# Ruling out fractional charges with products of consecutive integers: 10 electrons in 8 orbitals of the anion CC[NH-]

The anion C₂H₆N⁻ (SMILES CC[NH-], with its heavy atoms numbered from the left). Bond lengths in Å: C2–N 1.37; C2–H7 1.11; C2–H8 1.18. We keep 10 electrons in 8 atom-centred combinations of RHF/6-31G orbitals, and freeze the other 16. They are 1 = sp(C2→N), 2 = sp(N→C2), 3 = sp(C2→H7), 4 = s(H7), 5 = sp(N), 6 = sp(C2→H8), 7 = s(H8), 8 = p(N). Only h_pp and the Coulomb integrals (pp|qq) are kept, with the mean field of the other repulsion integrals included in h.

H = Σ h_pq E_pq + ½ Σ (pq|rs) (E_pq E_rs − δ_qr E_ps), where E_pq = a†_p↑ a_q↑ + a†_p↓ a_q↓. It is defined by these rounded integrals, in millihartree, with h_pq = h_qp and (pq|rs) = (qp|rs) = (rs|pq). Any others are zero.
h11 = −4286, h22 = −4666, h33 = −4008, h44 = −2873, h55 = −4128, h66 = −3973, h77 = −2753, h88 = −3972
(11|11) = 798, (11|22) = 540, (11|33) = 650, (11|44) = 366, (11|55) = 365, (11|66) = 646, (11|77) = 350, (11|88) = 404, (22|22) = 950, (22|33) = 398, (22|44) = 272, (22|55) = 627, (22|66) = 395, (22|77) = 252, (22|88) = 654, (33|33) = 795, (33|44) = 481, (33|55) = 300, (33|66) = 654, (33|77) = 360, (33|88) = 323, (44|44) = 796, (44|55) = 240, (44|66) = 373, (44|77) = 257, (44|88) = 240, (55|55) = 743, (55|66) = 288, (55|77) = 203, (55|88) = 583, (66|66) = 778, (66|77) = 457, (66|88) = 324, (77|77) = 765, (77|88) = 229, (88|88) = 613

Proved bounds with decimals are rounded down, and the gaps between bounds come from the printed numbers. Means, estimates and other approximate numbers below are rounded one at a time, so a list of them can miss its exact total in the last digit, and one that shows as zero may just be small. The bounds and gains that are used to compare choices come from unrounded coefficients, so a proof with rounded ones can differ from them. Choices that are combined are tuned again together, so their gains do not simply add.

With no hopping, H depends only on the occupations n_p, which are 0, 1 or 2 and add up to 10:
H = Σ h_pp n_p + ½ Σ (pp|pp) n_p (n_p − 1) + Σ_{p<q} (pp|qq) n_p n_q.
Its lowest value E belongs to the best way of assigning whole electrons to the atoms' orbitals. Finding that is hard in general, and a lower bound that is to stay tight as a real molecule's bonds are pulled apart has to solve a problem of this type. The aim is to prove which assignment is best without listing them all.

## Letting the occupations be any real numbers

Eliminate n8 with the total, and complete the square in each of the others. The weights are all positive, and the constant that is left gives E ≥ −20278.2. All the squares vanish when every orbital has the same potential, as in electronegativity equalization, which happens at
n ≈ (0.91, 1.23, 1.08, 0.93, 2.59, 1.15, 1.07, 1.03).

## A good assignment

Rounding these so as to keep their total gives the occupations 12112111, with the energy −20158. Now try moving one electron at a time.
From 12112111, the best moves change the energy by 61 for 1 → 3, 39 for 1 → 6, −68 for 2 → 8 and 115 for 3 → 6. Take 2 → 8.
From 11112112, the best moves change the energy by 122 for 1 → 3, 104 for 1 → 6, 119 for 3 → 6 and 68 for 8 → 2. None of them lowers it, so E ≤ −20226.

## Using that they are integers

Any sum q of occupations, with signs, is an integer, so (q − k)(q − k − 1) ≥ 0 for every integer k. Products of any two of the n_p and 2 − n_p are nonnegative too. We may subtract positive multiples of these from H, so long as its quadratic part stays positive, and complete the squares again. A product can help only if it is negative where the bound is now reached. And if the proof is to be exact, the product must be zero for the best assignment.

So in each round we use the unrounded occupations to evaluate (q − k)(q − k − 1) for every short sum q, with the k that makes it lowest, and every product of two of the n_p and 2 − n_p. Each table below has up to ten of the negative ones, picked to favour those that are short, strongly negative, and zero for our assignment. Rounding their tuned multiples can make the quadratic part negative, so we try five choices of safety margin and number of decimals, and keep the first whose bound rounds up to the highest integer.

## Round 1

With sums of up to four occupations, there are 968 products to choose from.

| product | its value there | gain, if it alone is added (computed) |
| --- | --- | --- |
| (n2 − 1)(n2 − 2) | −0.18 | 6 |
| (n5 − 2)(n5 − 3) | −0.24 | 16 |
| (n6 − 1)(n6 − 2) | −0.12 | 2 |
| n2 (2 − n5) | −0.73 | 33 |
| n5 (2 − n5) | −1.54 | 33 |
| (n1 + n5 − 3)(n1 + n5 − 4) | −0.25 | 10 |
| (n2 + n6 − 2)(n2 + n6 − 3) | −0.24 | 6 |
| (n4 + n5 − 3)(n4 + n5 − 4) | −0.25 | 17 |
| (n5 + n7 − 3)(n5 + n7 − 4) | −0.22 | 8 |
| (n5 + n8 − 3)(n5 + n8 − 4) | −0.23 | 12 |

Each of these is zero for 11112112.

Tuning all the multiples together, and leaving out those that add little, subtract
27(n6 − 1)(n6 − 2) + 76 n2 (2 − n5) + 39(n5 + n7 − 3)(n5 + n7 − 4) + 64(n5 + n8 − 3)(n5 + n8 − 4)
Completing the squares exactly then gives E ≥ −20229.4.

## Round 2

With the best multiples, the squares now vanish at n ≈ (0.94, 0.98, 1.16, 0.92, 2.00, 1.00, 1.00, 2.00).

| product | its value there | gain, if it alone is added (computed) |
| --- | --- | --- |
| (n3 − 1)(n3 − 2) | −0.13 | 3 |
| n4 (n4 − 1) | −0.07 | 2 |
| (n1 − n3 + 1)(n1 − n3) | −0.17 | 1 |
| (n2 − n3 + 1)(n2 − n3) | −0.14 | 2 |
| (n3 + n5 − 3)(n3 + n5 − 4) | −0.13 | 2 |
| (n3 + n6 − 2)(n3 + n6 − 3) | −0.13 | 3 |
| (n3 + n7 − 2)(n3 + n7 − 3) | −0.13 | 3 |
| (n3 + n8 − 3)(n3 + n8 − 4) | −0.13 | 1 |
| (n3 − n4)(n3 − n4 − 1) | −0.18 | 3 |
| (n1 + n4 − n3)(n1 + n4 − n3 − 1) | −0.21 | 2 |

Each of these is zero for 11112112.

Tuning all the multiples together, and leaving out those that add little, subtract in all
21(n6 − 1)(n6 − 2) + 71 n2 (2 − n5) + 42(n5 + n7 − 3)(n5 + n7 − 4) + 69(n5 + n8 − 3)(n5 + n8 − 4) + 24 n4 (n4 − 1) + 7(n2 − n3 + 1)(n2 − n3) + 19(n3 + n6 − 2)(n3 + n6 − 3)
Completing the squares exactly then gives E ≥ −20226.3.

## Result

Every assignment has an integer energy, so the bound can be rounded up. That proves that E = −20226 exactly for this Hamiltonian, and that no assignment is better than 11112112. Letting the occupations be any real numbers made the first bound too low by about 52 millihartree.

# The same method for 10 electrons in 8 orbitals of the anion CC[NH-] with its C2–H8 bond stretched to 1.65 Å

The anion C₂H₆N⁻ (SMILES CC[NH-], with its heavy atoms numbered from the left), with its C2–H8 bond stretched from 1.18 to 1.65 Å. Bond lengths in Å: C2–N 1.37; C2–H7 1.11. We keep 10 electrons in 8 atom-centred combinations of RHF/6-31G orbitals, and freeze the other 16. They are 1 = sp(C2→N), 2 = sp(N→C2), 3 = sp(C2→H7), 4 = s(H7), 5 = sp(N), 6 = sp(C2→H8), 7 = s(H8), 8 = p(N). Only h_pp and the Coulomb integrals (pp|qq) are kept, with the mean field of the other repulsion integrals included in h.

H = Σ h_pq E_pq + ½ Σ (pq|rs) (E_pq E_rs − δ_qr E_ps), where E_pq = a†_p↑ a_q↑ + a†_p↓ a_q↓. It is defined by these rounded integrals, in millihartree, with h_pq = h_qp and (pq|rs) = (qp|rs) = (rs|pq). Any others are zero.
h11 = −4178, h22 = −4607, h33 = −3896, h44 = −2830, h55 = −4113, h66 = −3750, h77 = −2411, h88 = −3965
(11|11) = 806, (11|22) = 541, (11|33) = 645, (11|44) = 364, (11|55) = 368, (11|66) = 622, (11|77) = 284, (11|88) = 405, (22|22) = 948, (22|33) = 395, (22|44) = 272, (22|55) = 632, (22|66) = 390, (22|77) = 217, (22|88) = 666, (33|33) = 809, (33|44) = 486, (33|55) = 300, (33|66) = 626, (33|77) = 291, (33|88) = 319, (44|44) = 801, (44|55) = 241, (44|66) = 366, (44|77) = 222, (44|88) = 240, (55|55) = 753, (55|66) = 290, (55|77) = 179, (55|88) = 596, (66|66) = 679, (66|77) = 349, (66|88) = 322, (77|77) = 643, (77|88) = 201, (88|88) = 636

With no hopping, H depends only on the occupations n_p, which are 0, 1 or 2 and add up to 10:
H = Σ h_pp n_p + ½ Σ (pp|pp) n_p (n_p − 1) + Σ_{p<q} (pp|qq) n_p n_q.
Its lowest value E belongs to the best way of assigning whole electrons to the atoms' orbitals.

## Letting the occupations be any real numbers

Eliminate n8 with the total, and complete the square in each of the others. The weights are all positive, and the constant that is left gives E ≥ −19752.9. All the squares vanish when every orbital has the same potential, as in electronegativity equalization, which happens at
n ≈ (0.87, 1.26, 1.06, 0.88, 2.56, 1.12, 1.35, 0.91).

## A good assignment

Rounding these so as to keep their total gives the occupations 11112121, with the energy −19521. Now try moving one electron at a time.
From 11112121, the best moves change the energy by 33 for 6 → 1, −68 for 7 → 2, 30 for 7 → 6 and −138 for 7 → 8. Take 7 → 8.
From 11112112, the best moves change the energy by 125 for 1 → 3, 60 for 1 → 6, 95 for 3 → 6 and 70 for 8 → 2. None of them lowers it, so E ≤ −19659.

## Round 1

With sums of up to four occupations, there are 968 products to choose from.

| product | its value there | gain, if it alone is added (computed) |
| --- | --- | --- |
| (n2 − 1)(n2 − 2) | −0.19 | 7 |
| (n5 − 2)(n5 − 3) | −0.25 | 19 |
| (n7 − 1)(n7 − 2) | −0.23 | 32 |
| n5 (2 − n5) | −1.44 | 31 |
| n7 (2 − n5) | −0.76 | 31 |
| (n1 + n5 − 3)(n1 + n5 − 4) | −0.25 | 8 |
| (n3 + n7 − 2)(n3 + n7 − 3) | −0.24 | 10 |
| (n4 + n5 − 3)(n4 + n5 − 4) | −0.25 | 15 |
| (n5 + n8 − 3)(n5 + n8 − 4) | −0.25 | 20 |
| (n6 + n7 − 2)(n6 + n7 − 3) | −0.25 | 16 |

Each of these is zero for 11112112.

Tuning all the multiples together, and leaving out those that add little, subtract
122(n7 − 1)(n7 − 2) + 58 n5 (2 − n5) + 30(n3 + n7 − 2)(n3 + n7 − 3) + 68(n5 + n8 − 3)(n5 + n8 − 4) + 57(n6 + n7 − 2)(n6 + n7 − 3)
Completing the squares exactly then gives E ≥ −19661.3.

## Round 2

With the best multiples the quadratic part becomes flat in some directions, so the bound is now reached on a whole line or plane, and what matters is a product's mean over a distribution there. The distribution that the products so far can't rule out has means and variances of about
(1.02, 0.95, 1.01, 0.98, 2.00, 1.07, 1.00, 1.97) and (0.01, 0.02, 0.02, 0.00, 0.00, 0.06, 0.00, 0.03).

| product | its mean there | gain, if it alone is added (computed) |
| --- | --- | --- |
| n2 (n2 − 1) | −0.03 | 0 |
| (n2 + n8 − 2)(n2 + n8 − 3) | −0.07 | 2 |
| (n2 − n6 + 1)(n2 − n6) | −0.09 | 0 |
| (n3 + n6 − 2)(n3 + n6 − 3) | −0.06 | 0 |
| (n1 + n3 + n6 − 3)(n1 + n3 + n6 − 4) | −0.09 | 2 |
| (n1 + n6 − n2 − 1)(n1 + n6 − n2 − 2) | −0.12 | 1 |
| (n2 + n4 + n8 − 3)(n2 + n4 + n8 − 4) | −0.09 | 2 |
| (n2 + n4 − n6)(n2 + n4 − n6 − 1) | −0.11 | 1 |
| (n2 + n7 − n6)(n2 + n7 − n6 − 1) | −0.10 | 0 |
| (n2 − n3 − n6 + 2)(n2 − n3 − n6 + 1) | −0.11 | 1 |

Each of these is zero for 11112112.

Tuning all the multiples together, and leaving out those that add little, subtract in all
186(n7 − 1)(n7 − 2) + 40 n5 (2 − n5) + 56(n5 + n8 − 3)(n5 + n8 − 4) + 23(n6 + n7 − 2)(n6 + n7 − 3) + 36(n2 + n8 − 2)(n2 + n8 − 3) + 38(n3 + n6 − 2)(n3 + n6 − 3) + 15(n1 + n3 + n6 − 3)(n1 + n3 + n6 − 4)
Completing the squares exactly then gives E ≥ −19659.1.

## Result

Every assignment has an integer energy, so the bound can be rounded up. That proves that E = −19659 exactly for this Hamiltonian, and that no assignment is better than 11112112. Letting the occupations be any real numbers made the first bound too low by about 94 millihartree.

# The same method for 10 electrons in 8 orbitals of the anion CC[NH-] with its C2–H8 bond stretched to 3.00 Å

The anion C₂H₆N⁻ (SMILES CC[NH-], with its heavy atoms numbered from the left), with its C2–H8 bond stretched from 1.18 to 3.00 Å. Bond lengths in Å: C2–N 1.37; C2–H7 1.11. We keep 10 electrons in 8 atom-centred combinations of RHF/6-31G orbitals, and freeze the other 16. They are 1 = sp(C2→N), 2 = sp(N→C2), 3 = sp(C2→H7), 4 = s(H7), 5 = sp(N), 6 = s(H8), 7 = p(C2), 8 = p(N). Only h_pp and the Coulomb integrals (pp|qq) are kept, with the mean field of the other repulsion integrals included in h.

H = Σ h_pq E_pq + ½ Σ (pq|rs) (E_pq E_rs − δ_qr E_ps), where E_pq = a†_p↑ a_q↑ + a†_p↓ a_q↓. It is defined by these rounded integrals, in millihartree, with h_pq = h_qp and (pq|rs) = (qp|rs) = (rs|pq). Any others are zero.
h11 = −3972, h22 = −4502, h33 = −3718, h44 = −2738, h55 = −4003, h66 = −1742, h77 = −3497, h88 = −3939
(11|11) = 800, (11|22) = 544, (11|33) = 648, (11|44) = 369, (11|55) = 370, (11|66) = 174, (11|77) = 598, (11|88) = 407, (22|22) = 959, (22|33) = 397, (22|44) = 274, (22|55) = 632, (22|66) = 148, (22|77) = 391, (22|88) = 696, (33|33) = 815, (33|44) = 489, (33|55) = 300, (33|66) = 180, (33|77) = 602, (33|88) = 317, (44|44) = 805, (44|55) = 241, (44|66) = 153, (44|77) = 358, (44|88) = 239, (55|55) = 759, (55|66) = 134, (55|77) = 295, (55|88) = 618, (66|66) = 533, (66|77) = 203, (66|88) = 139, (77|77) = 630, (77|88) = 322, (88|88) = 695

With no hopping, H depends only on the occupations n_p, which are 0, 1 or 2 and add up to 10:
H = Σ h_pp n_p + ½ Σ (pp|pp) n_p (n_p − 1) + Σ_{p<q} (pp|qq) n_p n_q.
Its lowest value E belongs to the best way of assigning whole electrons to the atoms' orbitals.

## Letting the occupations be any real numbers

Eliminate n8 with the total, and complete the square in each of the others. The weights are all positive, and the constant that is left gives E ≥ −18601.4. All the squares vanish when every orbital has the same potential, as in electronegativity equalization, which happens at
n ≈ (0.65, 1.35, 1.06, 0.86, 2.36, 1.56, 1.29, 0.88).

## A good assignment

Rounding these so as to keep their total gives the occupations 11112211, with the energy −18471. Now try moving one electron at a time.
From 11112211, the best moves change the energy by 93 for 1 → 2, 103 for 3 → 7, 56 for 6 → 8 and 67 for 8 → 2. None of them lowers it, so E ≤ −18471.

## Round 1

With sums of up to four occupations, there are 968 products to choose from.

| product | its value there | gain, if it alone is added (computed) |
| --- | --- | --- |
| (n2 − 1)(n2 − 2) | −0.23 | 13 |
| (n5 − 2)(n5 − 3) | −0.23 | 14 |
| (n6 − 1)(n6 − 2) | −0.25 | 60 |
| (n7 − 1)(n7 − 2) | −0.21 | 6 |
| n1 (n1 − 1) | −0.23 | 10 |
| n5 (2 − n5) | −0.85 | 14 |
| n6 (2 − n5) | −0.56 | 14 |
| (n1 + n4 − 1)(n1 + n4 − 2) | −0.25 | 14 |
| (n1 + n8 − 1)(n1 + n8 − 2) | −0.25 | 7 |
| (n6 + n8 − 2)(n6 + n8 − 3) | −0.25 | 10 |

Each of these is zero for 11112211.

Tuning all the multiples together, and leaving out those that add little, subtract
72.5(n2 − 1)(n2 − 2) + 274.2(n6 − 1)(n6 − 2) + 32.3 n5 (2 − n5) + 49.2(n1 + n4 − 1)(n1 + n4 − 2)
Completing the squares exactly then gives E ≥ −18503.9.

## Round 2

With the best multiples the quadratic part becomes flat in some directions, so the bound is now reached on a whole line or plane, and what matters is a product's mean over a distribution there. The distribution that the products so far can't rule out has means and variances of about
(1.05, 1.03, 0.98, 0.84, 2.00, 1.99, 0.82, 1.28) and (0.05, 0.03, 0.01, 0.01, 0.00, 0.01, 0.00, 0.01).

| product | its mean there | gain, if it alone is added (computed) |
| --- | --- | --- |
| (n8 − 1)(n8 − 2) | −0.19 | 2 |
| n4 (n4 − 1) | −0.12 | 7 |
| n7 (n7 − 1) | −0.14 | 1 |
| (n2 + n8 − 2)(n2 + n8 − 3) | −0.21 | 15 |
| (n3 + n8 − 2)(n3 + n8 − 3) | −0.19 | 3 |
| (n4 + n7 − 1)(n4 + n7 − 2) | −0.22 | 3 |
| (n4 − n8 + 1)(n4 − n8) | −0.25 | 6 |
| (n5 + n8 − 3)(n5 + n8 − 4) | −0.19 | 2 |
| (n6 + n8 − 3)(n6 + n8 − 4) | −0.20 | 3 |
| (n7 − n8 + 1)(n7 − n8) | −0.22 | 1 |

Each of these is zero for 11112211.

Tuning all the multiples together, and leaving out those that add little, subtract in all
85.5(n2 − 1)(n2 − 2) + 273.5(n6 − 1)(n6 − 2) + 54.5 n5 (2 − n5) + 10.8(n1 + n4 − 1)(n1 + n4 − 2) + 102 n4 (n4 − 1) + 89.7(n2 + n8 − 2)(n2 + n8 − 3) + 18.8(n5 + n8 − 3)(n5 + n8 − 4)
Completing the squares exactly then gives E ≥ −18477.9.

## Round 3

With the best multiples the quadratic part becomes flat in some directions, so the bound is now reached on a whole line or plane, and what matters is a product's mean over a distribution there. The distribution that the products so far can't rule out has means and variances of about
(0.92, 1.17, 0.93, 1.00, 1.98, 1.99, 0.96, 1.06) and (0.07, 0.14, 0.00, 0.00, 0.05, 0.01, 0.01, 0.00).

| product | its mean there | gain, if it alone is added (computed) |
| --- | --- | --- |
| (n8 − 1)(n8 − 2) | −0.05 | 0 |
| n3 (n3 − 1) | −0.06 | 1 |
| (n1 + n3 − 1)(n1 + n3 − 2) | −0.09 | 1 |
| (n2 + n5 − 3)(n2 + n5 − 4) | −0.10 | 1 |
| (n3 − n8 + 1)(n3 − n8) | −0.11 | 0 |
| (n1 + n3 + n7 − 2)(n1 + n3 + n7 − 3) | −0.15 | 3 |
| (n2 + n5 − n3 − 2)(n2 + n5 − n3 − 3) | −0.16 | 1 |
| (n2 + n5 − n7 − 2)(n2 + n5 − n7 − 3) | −0.15 | 0 |
| (n2 − n3 − n7 + 1)(n2 − n3 − n7) | −0.16 | 1 |
| (n2 + n5 − n3 − n7 − 1)(n2 + n5 − n3 − n7 − 2) | −0.19 | 1 |

Each of these is zero for 11112211.

Tuning all the multiples together, and leaving out those that add little, subtract in all
76.6(n2 − 1)(n2 − 2) + 273.5(n6 − 1)(n6 − 2) + 56.6 n5 (2 − n5) + 16.6(n1 + n4 − 1)(n1 + n4 − 2) + 99.1 n4 (n4 − 1) + 90.8(n2 + n8 − 2)(n2 + n8 − 3) + 20.2(n5 + n8 − 3)(n5 + n8 − 4) + 14.4 n3 (n3 − 1) + 32.3(n1 + n3 + n7 − 2)(n1 + n3 + n7 − 3)
Completing the squares exactly then gives E ≥ −18474.5.

## Round 4

With the best multiples the quadratic part becomes flat in some directions, so the bound is now reached on a whole line or plane, and what matters is a product's mean over a distribution there. The distribution that the products so far can't rule out has means and variances of about
(0.96, 1.08, 0.99, 0.99, 1.98, 1.82, 1.04, 1.14) and (0.04, 0.07, 0.01, 0.01, 0.04, 0.15, 0.04, 0.19).

| product | its mean there | gain, if it alone is added (computed) |
| --- | --- | --- |
| (n4 + n6 − 2)(n4 + n6 − 3) | −0.08 | 1 |
| (n6 + n7 − 2)(n6 + n7 − 3) | −0.09 | 1 |
| (n1 + n2 − n6)(n1 + n2 − n6 − 1) | −0.12 | 1 |
| (n2 + n5 + n8 − 4)(n2 + n5 + n8 − 5) | −0.11 | 3 |
| (n2 + n5 − n6 − 1)(n2 + n5 − n6 − 2) | −0.15 | 1 |
| (n4 + n6 + n7 − 3)(n4 + n6 + n7 − 4) | −0.12 | 2 |
| (n1 + n2 − n4 − n6 + 1)(n1 + n2 − n4 − n6) | −0.16 | 3 |
| (n2 + n3 + n5 − n6 − 2)(n2 + n3 + n5 − n6 − 3) | −0.14 | 1 |
| (n2 + n5 − n4 − n6)(n2 + n5 − n4 − n6 − 1) | −0.17 | 2 |
| (n2 + n5 − n6 − n7)(n2 + n5 − n6 − n7 − 1) | −0.15 | 2 |

Each of these is zero for 11112211.

Tuning all the multiples together, and leaving out those that add little, subtract in all
63(n2 − 1)(n2 − 2) + 237(n6 − 1)(n6 − 2) + 22 n5 (2 − n5) + 97 n4 (n4 − 1) + 18 n3 (n3 − 1) + 180(n2 + n5 + n8 − 4)(n2 + n5 + n8 − 5)
Completing the squares exactly then gives E ≥ −18471.1.

## Result

Every assignment has an integer energy, so the bound can be rounded up. That proves that E = −18471 exactly for this Hamiltonian, and that no assignment is better than 11112211. Letting the occupations be any real numbers made the first bound too low by about 130 millihartree.